Temple and Schur bounds for Gd₂Cr₂ as an open chain of 4

Sites 1, 3 are Gd³⁺ (s = 7/2); sites 2, 4 are Cr³⁺ (s = 3/2). H = Σ J Sᵢ·Sⱼ over 3 bonds (model values, cm⁻¹):
J = 1 on 1–2, 2–3, 3–4
Bound E(S), the lowest energy of total spin S, and find the ground state's spin.

Bounds are rounded outwards (lower ones down, upper ones up), and the squared elements w and the terms of Schur's sum are rounded up. Errors and differences come from the printed numbers.

With S(…) summing spins, H is H₀ = S₃·S₄ + S(1,3,4)·S₂ plus V = −S₂·S₄. If S(3,4) and S(1,3,4) have spins a and b, H₀ has Kambe's levels ε = 0.5 a(a+1) − 0.5 b(b+1) + 0.5 S(S+1) − 11.625. Also −S₂·S₄ ≥ −(3/2)×(3/2) = −2.25.

By Weyl, a sector's nth level is at least its nth ε − 2.25; ρ is this bound for n = 2. Its first Kambe state has ⟨H⟩ = η ≥ E, where each bond of V adds J × projection factors × the dot product of the groups it joins. V's squared elements w to other states follow from 6j symbols, and only nonzero ones are listed. Temple gives E ≥ η − Σw/(ρ − η) if η < ρ. The Schur complement gives E ≥ L if L < ρ and Σ w/(ε − 2.25 − L) ≤ η − L.

S = 4, 16 multiplets: (a, b) = (2, 11/2) at ε = −16.5, (3, 11/2) at −13.5, (2, 9/2) at −11, (4, 11/2) at −9.5, …
  η = −16.5 − 1×(−2/11)×(−39/4) = −201/11, between −18.27273 and −18.27272, and ρ = −15.75.
  To (3, 11/2) at −13.5: w < 0.90651
  To (2, 9/2) at −11: w < 0.41653
  To (3, 9/2) at −8: w < 0.044629
  Temple: E ≥ −18.27273 − 1.367669/2.52272 ≥ −18.815, worse than Weyl's −18.75.
  Schur: L = −18.666 works, as 0.90651/2.916 + 0.41653/5.416 + 0.044629/8.416 ≤ 0.31088 + 0.07691 + 0.00531 = 0.3931 ≤ 0.39327.

S = 3, 16 multiplets: (a, b) = (2, 9/2) at ε = −15, (3, 9/2) at −12, (2, 7/2) at −10.5, (4, 9/2) at −8, …
  η = −15 − 1×(−5/33)×(−33/4) = −16.25, and ρ = −14.25.
  To (3, 9/2) at −12: w < 1.715
  To (2, 7/2) at −10.5: w = 11/16 = 0.6875
  To (3, 7/2) at −7.5: w < 0.134
  Temple: E ≥ −16.25 − 2.5365/2 ≥ −17.519, worse than Weyl's −17.25.
  Schur: L = −17.043 works, as 1.715/2.793 + 0.6875/4.293 + 0.134/7.293 ≤ 0.6141 + 0.1602 + 0.0184 = 0.7927 ≤ 0.793.

S = 5, 15 multiplets: (a, b) = (3, 13/2) at ε = −15, (2, 11/2) at −11.5, (4, 13/2) at −11, (3, 11/2) at −8.5, …
  η = −15 + 0 = −15, and ρ = −13.75.
  To (2, 11/2) at −11.5: w < 2.164
  To (4, 13/2) at −11: w < 0.5825
  To (4, 11/2) at −4.5: w < 0.0185
  Temple: E ≥ −15 − 2.765/1.25 ≥ −17.212.
  Schur: L = −16.119 works, as 2.164/2.369 + 0.5825/2.869 + 0.0185/9.369 ≤ 0.9135 + 0.2031 + 0.002 = 1.1186 ≤ 1.119.

Diagonalization certifies −18.487874 ≤ E(4) ≤ −18.487873. Errors from that upper end, relative to η − E ≈ −18.27272 + 18.487873 = 0.215153, with Schur and Ritz keeping the lowest Kambe states exactly:
  Weyl: ≥ −18.75 (122%)
  Temple: ≥ −18.815 (152%)
  1 state: ≥ −18.666 (83%), ≤ −18.27272 (100%)
  2 states: ≥ −18.4972 (4.3%), ≤ −18.455 (15%)
  3 states: ≥ −18.4926 (2.2%), ≤ −18.4792 (4.0%)
  5 states: ≥ −18.487971 (0.046%), ≤ −18.48756 (0.15%)
Second-order perturbation theory, −18.27272 − 0.90651/3 − 0.41653/5.5 − 0.044629/8.5 ≈ −18.656, is too low by 78% of η − E.

For other spins Weyl gives E(2) ≥ −15.75 from (2, 7/2), E(6) ≥ −14.75 from (4, 15/2), E(1) ≥ −14.25 from (2, 5/2), and no less for the rest. So S = 4 is lowest, by between −17.043 + 18.487873 = 1.444873 and −16.25 + 18.487874 = 2.237874 cm⁻¹.